A sum of squares for spinless fermions on a hexagon

The c are fermion operators, and n = c†c. There are N particles. Enclose the lowest eigenvalue E₀ of
  (a) H = n₁n₂ + n₁n₆ + n₂n₃ + n₃n₄ + n₄n₅ + n₅n₆ − (c†₁c₂ + c†₁c₆ + c†₂c₃ + c†₃c₄ + c†₄c₅ + c†₅c₆ + h.c.); N = 4
  (b) H = −2n₁n₂ − 2n₁n₆ − 2n₂n₃ − 2n₃n₄ − 2n₄n₅ − 2n₅n₆ − (3c†₁c₂ + 3c†₁c₆ + 3c†₂c₃ + 3c†₃c₄ + 3c†₄c₅ + 3c†₅c₆ + h.c.); N = 2

Bounds are rounded outwards (lower ones down, upper ones up). Unless stated otherwise, percentages come from the rounded numbers as printed.

(a) The aim is to write the energy as a constant plus squares A†A, whose means cannot be negative. H is unchanged by complex conjugation and the site permutations (1 2 3 4 5 6) and (1 3)(4 6). Average the ground state over the group that these generate, and write ≃ between operators that then have equal means. Then H ≃ −12c†₁c₂ + 6n₁n₂. Take
  A₁ = 2c₁ − 2c₂ + c₃ − 2c₄ + 2c₅ − 2c₆
    A₁†A₁ = 4n₁ + 4n₂ + n₃ + 4n₄ + 4n₅ + 4n₆ − (4c†₁c₂ − 2c†₁c₃ + 4c†₁c₄ − 4c†₁c₅ + 4c†₁c₆ + 2c†₂c₃ − 4c†₂c₄ + 4c†₂c₅ − 4c†₂c₆ + 2c†₃c₄ − 2c†₃c₅ + 2c†₃c₆ + 4c†₄c₅ − 4c†₄c₆ + 4c†₅c₆ + h.c.) ≃ 21n₁ − 40c†₁c₂ + 40c†₁c₃ − 20c†₁c₄
  A₂ = 8c†₁ + 6c†₂ − 2c†₄ + c†₅ + 6c†₆
    A₂†A₂ = 141 − 64n₁ − 36n₂ − 4n₄ − n₅ − 36n₆ − (48c†₁c₂ − 16c†₁c₄ + 8c†₁c₅ + 48c†₁c₆ − 12c†₂c₄ + 6c†₂c₅ + 36c†₂c₆ − 2c†₄c₅ − 12c†₄c₆ + 6c†₅c₆ + h.c.) ≃ 141 − 141n₁ − 200c†₁c₂ − 40c†₁c₃ + 20c†₁c₄
  A₃ = c†₁c†₆ (a Q condition, as squares of pairs c†c† are called)
    A₃†A₃ = 1 − n₁ − n₆ + n₁n₆ ≃ 1 − 2n₁ + n₁n₂
  (Σn − 4) ≃ −4 + 6n₁, whose mean is 0
Let W = A₁†A₁ + A₂†A₂ + 120A₃†A₃ + 60(Σn − 4), and compare it with the energy term by term:
operator | coefficient in W | in 20H
c†₁c₂ | −40 − 200 = −240 | −240
n₁n₂ | 120 | 120
n₁ | 21 − 141 + 120·(−2) + 60·6 = 0 | 0
c†₁c₃ | 40 − 40 = 0 | 0
c†₁c₄ | −20 + 20 = 0 | 0
1 | 141 + 120 + 60·(−4) = 21 | 0
So 20H ≃ W − 21. As ⟨W⟩ ≥ 0, E₀ ≥ −1.05.

For an upper bound, take the state (unnormalized; a ket lists its sites' occupations, and its own creation operators stand in the order of those sites):
  3|111010⟩ + 2|111001⟩ + 6|110110⟩ + 5|110101⟩ + |110011⟩ + 5|101110⟩ + 4|101101⟩ + |011110⟩ − 2|011011⟩ − 3|010111⟩ − 2|001111⟩ on sites 1, 2, 3, 4, 5 and 6, with ⟨c†₁c₂⟩ = ⟨c†₄c₅⟩ = 5/134, ⟨c†₁c₆⟩ = ⟨c†₃c₄⟩ = 17/67, ⟨c†₂c₃⟩ = ⟨c†₅c₆⟩ = 28/67, ⟨n₁n₂⟩ = ⟨n₄n₅⟩ = 75/134, ⟨n₁n₆⟩ = ⟨n₃n₄⟩ = 23/67, ⟨n₂n₃⟩ = ⟨n₅n₆⟩ = 9/67
This gives −4·(5/134) − 4·(17/67) − 4·(28/67) = −190/67 from the hopping and 2·(75/134) + 2·(23/67) + 2·(9/67) = 139/67 from the interaction. So ⟨H⟩ = −51/67 ≤ −0.7611.

Hence −1.05 ≤ E₀ ≤ −0.7611, a gap of 10% of the energy that the trial state gains by hopping (2.836). Numerically (uncertified) E₀ ≈ −0.8678, so the lower bound has 63% of the slack. Of the unrounded lower bound's slack in the ground state, in shares rounded to add up, the squares in turn hold 23%, 20%, 57%.

(b) Average as before. Then H ≃ −36c†₁c₂ − 12n₁n₂. Take
  A₁ = 5c₂ − 8c₃ + 5c₄ − c₆
    A₁†A₁ = 25n₂ + 64n₃ + 25n₄ + n₆ − (40c†₂c₃ − 25c†₂c₄ + 5c†₂c₆ + 40c†₃c₄ − 8c†₃c₆ + 5c†₄c₆ + h.c.) ≃ 115n₁ − 160c†₁c₂ + 30c†₁c₃ + 16c†₁c₄
  A₂ = c†₁ + c†₂ + c†₃ + c†₄ + c†₅ + c†₆
    A₂†A₂ = 6 − n₁ − n₂ − n₃ − n₄ − n₅ − n₆ − (c†₁c₂ + c†₁c₃ + c†₁c₄ + c†₁c₅ + c†₁c₆ + c†₂c₃ + c†₂c₄ + c†₂c₅ + c†₂c₆ + c†₃c₄ + c†₃c₅ + c†₃c₆ + c†₄c₅ + c†₄c₆ + c†₅c₆ + h.c.) ≃ 6 − 6n₁ − 12c†₁c₂ − 12c†₁c₃ − 6c†₁c₄
  A₃ = n₁ − c†₁c₆ − n₁n₆
    A₃†A₃ = n₁ + n₆ − 2n₁n₆ − (c†₁c₆ + h.c.) ≃ 2n₁ − 2c†₁c₂ − 2n₁n₂
  (Σn − 2) ≃ −2 + 6n₁, whose mean is 0
Let W = 2A₁†A₁ + 5A₂†A₂ + 98A₃†A₃ − 66(Σn − 2):
operator | in W | in 16H
c†₁c₂ | 2·(−160) + 5·(−12) + 98·(−2) = −576 | −576
n₁n₂ | 98·(−2) = −196 | −192
n₁ | 2·115 + 5·(−6) + 98·2 − 66·6 = 0 | 0
c†₁c₃ | 2·30 + 5·(−12) = 0 | 0
c†₁c₄ | 2·16 + 5·(−6) = 2 | 0
1 | 5·6 − 66·(−2) = 162 | 0
So 16H ≃ W − 162 − 2c†₁c₄ + 4n₁n₂. As ⟨W⟩ ≥ 0 and products of n's have means in [0, 1] and the other terms in [−½, ½], E₀ ≥ (−162 − 1)/16 = −163/16 = −10.1875.

For an upper bound, take the state:
  |101000⟩ + 2|100100⟩ + 2|100010⟩ + |100001⟩ + |011000⟩ + 2|010100⟩ + 2|010010⟩ + |010001⟩ + |001100⟩ + |001010⟩ − |000101⟩ − |000011⟩ on sites 1, 2, 3, 4, 5 and 6, with ⟨c†₁c₂⟩ = ⟨c†₄c₅⟩ = 5/12, ⟨c†₁c₆⟩ = ⟨c†₂c₃⟩ = ⟨c†₃c₄⟩ = ⟨c†₅c₆⟩ = 1/6, ⟨n₁n₂⟩ = ⟨n₄n₅⟩ = 0, ⟨n₁n₆⟩ = ⟨n₂n₃⟩ = ⟨n₃n₄⟩ = ⟨n₅n₆⟩ = 1/24
This gives −12·(5/12) − 24·(1/6) = −9 from the hopping and −8·(1/24) = −1/3 from the interaction. So ⟨H⟩ = −28/3 ≤ −9.3333.

Hence −10.1875 ≤ E₀ ≤ −9.3333, a gap of 9.5% of the energy that the trial state gains by hopping (9). Numerically E₀ ≈ −9.3968, so the lower bound has 93% of the slack. The squares hold 17%, 2%, 72%, and the leftover terms 9%.